One qubit and three modes with tilted, quadrature and transverse coupling

With Pauli matrices X, Y, Z and untruncated oscillators a, b and c, in units of a's quantum,
H = 0.5Z + a†a + 2b†b + 1.5c†c + (0.6X + 0.3Z)(a + a†) + [iYb† + h.c.] + 0.4X(c + c†).
Bound the ground energy E from below, by sums of squares and by constraints on the ground state's moments.

Bounds are rounded outwards (lower ones down, upper ones up). Gaps and percentages come from the printed numbers, unless stated otherwise.

H is real. A Ritz state with up to 8 quanta gives E ≤ −1.14200658, which is S ≈ 0.642 below the uncoupled level at −0.500. Dropping the squares A†A with A = 0.6X + 0.3Z + a, 2A†A with A = 0.5iY + b and 1.5A†A with A = (4/15)X + c leaves −317/300 + 0.5Z, so E ≥ −1.5567, a gap of 0.65 S.

Any other squares A†A may be dropped too, if what remains acts on the qubit alone. Letting A combine a, a†, b, b†, c, c† and qubit operators of the same symmetry gives −1.2872, closing 65% of that gap. Further terms in A, the best pair first, with the runners-up in brackets:
Zb and Zb†: −1.1954, 87% closed (in their place, the pair with Za would reach about −1.2040 and that with iYa −1.2408).
iYa and iYa†: −1.1720, 93% closed (in their place, the pair with Xa would reach about −1.1754 and that with Xb −1.1799).
Za and Za†: −1.1560, 97% closed (in their place, the pair with Xa would reach about −1.1645 and that with Zc −1.1679).
Zc and Zc†: −1.1526, 97% closed (in their place, the pair with Xa would reach about −1.1530 and that with Xb −1.1538).
Xa and Xa†: −1.1503, 98% closed (in their place, the pair with Xb would reach about −1.1507 and that with iYb −1.1514).

Pruned and rounded, such a certificate is H = R + Σ Qᵢⱼvᵢ†vⱼ, with Q positive semidefinite and given by its lower triangle:
v = (X, iY, Z, a, a†, b, c, c†, Zb, Zb†),
Q = [0.781; −0.25, 0.167; 0.137, 0, 0.106; 0.46, −0.074, 0.308, 0.955; 0.14, −0.074, −0.008, 0, 0.045; 0, 0, 0, 0, 0, 0.001; 0.309, −0.049, 0.004, −0.028, −0.006, 0, 1.481; 0.091, −0.049, −0.004, 0.006, 0.028, 0, 0, 0.019; 0.8, −0.105, 0.043, 0.036, 0.178, 0, 0.025, 0.108, 1.905; −0.2, 0.105, −0.043, −0.178, −0.036, 0, −0.108, −0.025, 0, 0.094].
Expanding reproduces H's terms with oscillators, for example:
Xa: 0.46 + 0.14 = 0.6
Za: 0.308 − 0.008 = 0.3
iYb: −0.8 − 0.2 = −1
Xc: 0.309 + 0.091 = 0.4
a†a: 0.955 + 0.045 = 1
b†b: 0.001 + 1.905 + 0.094 = 2
c†c: 1.481 + 0.019 = 1.5
b: 0.043 − 0.043 = 0
iYa: 0.074 − 0.074 = 0
Xb: −0.105 + 0.105 = 0
What remains is R = −1.212, so E ≥ −1.212. This short version closes 83% of the first gap.

Allowing every A that is linear in the oscillators is the same as minimizing ⟨H⟩ over moments of degree 2 with all ⟨A†A⟩ ≥ 0, and gives −1.1481. An eigenstate also has ⟨[H, O]⟩ = 0, which that optimum violates. Of the most violated cases, these four gain most, with shares from unrounded bounds:
[H, iYb] = 1 + Xb − 2iYb + 0.6(Xab + Xa†b) − 1.2(Zab + Za†b) − 0.8(Zbc + Zc†b) has the mean −0.028. Imposed alone, it closes 3.4% of what is left.
[H, Za] = −0.3 − 0.6iY − Za − 1.2i(Ya² + Ya†a) + 2(Xab − Xb†a) − 0.8i(Yac + Yc†a) has the mean 0.017. Imposed alone, it closes 1.4% of what is left.
[H, iYa] = 0.3X − 0.6Z + Xa − iYa + 0.6(Xa² + Xa†a) − 1.2(Za² + Za†a) − 0.8(Zac + Zc†a) has the mean 0.026. Imposed alone, it closes 1.4% of what is left.
[H, Xa] = −0.6 + 0.3iY − Xa + iYa + 0.6i(Ya² + Ya†a) − 2(Zab − Zb†a) has the mean 0.010. Imposed alone, it closes under 1% of what is left.
A ground state has ⟨O†[H, O]⟩ ≥ 0 as well, since O cannot lower its energy. The cases that limit the fourth moments are
O = a²: ⟨1.2Xa†²a + 0.6Za†²a + 2a†²a²⟩ ≤ 0.
O = ab: ⟨iYa†b†a + 0.6Xa†b†b + 0.3Za†b†b + 3a†b†ab⟩ ≤ 0.
O = ac: ⟨0.4Xa†c†a + 0.6Xa†c†c + 0.3Za†c†c + 2.5a†c†ac⟩ ≤ 0.
O = b²: ⟨2iYb†²b + 4b†²b²⟩ ≤ 0.
O = bc: ⟨0.4Xb†c†b + iYb†c†c + 3.5b†c†bc⟩ ≤ 0.
O = c²: ⟨0.8Xc†²c + 3c†²c²⟩ ≤ 0.

In the table O runs over the products whose commutator fits the degree, and ⟨Oᵢ†[H, Oⱼ]⟩ is a positive matrix.
constraints | moments | lower bound | gap/S | time
degree 2: squares | 59 | −1.1481 | 0.0095 | 20 ms
and [H, O] | 59 | −1.1455 | 0.0054 | 20 ms
and O†[H, O] | 59 | −1.1455 | 0.0054 | 30 ms
degree 4: squares alone | 429 | −1.1481 | 0.0095 | 0.4 s
and O†[H, O] for O = a², ab, ac, b², bc, c² | 429 | −1.14211 | 1.6e-4 | 0.2 s
and [H, O] | 429 | −1.142058 | 8.0e-5 | 0.4 s
and O†[H, O] | 429 | −1.14200673 | 2.3e-7 | 1 s
Squares of degree 4 alone gain nothing, as their quartic terms cannot cancel. The solver's residuals are bounded with the ground state's ‖aᵏψ‖ ≤ 0.9ᵏ, ‖bᵏψ‖ ≤ 0.5ᵏ and ‖cᵏψ‖ ≤ (4/15)ᵏ, which follow from taking those powers for O. Maximizing ⟨H⟩ under the last row's constraints gives E ≤ −1.1419998 with no trial state.

With ⟨H⟩ held below the Ritz bound, the sixth row encloses these moments of the equal mixture of ground states:
moment | first row's optimum (uncertified) | proved
⟨Z⟩ | −0.672 | [−0.6812, −0.6809]
⟨Xa⟩ | −0.342 | [−0.3311, −0.3307]
⟨Za⟩ | −0.270 | [−0.2683, −0.2680]
⟨iYb⟩ | 0.292 | [0.2853, 0.2855]
⟨Xc⟩ | −0.149 | [−0.1452, −0.1450]
⟨a²⟩ | 0.286 | [0.2789, 0.2791]
⟨a†a⟩ | 0.232 | [0.2228, 0.2231]
⟨b†b⟩ | 0.095 | [0.0905, 0.0907]
⟨c†c⟩ | 0.028 | [0.0261, 0.0263]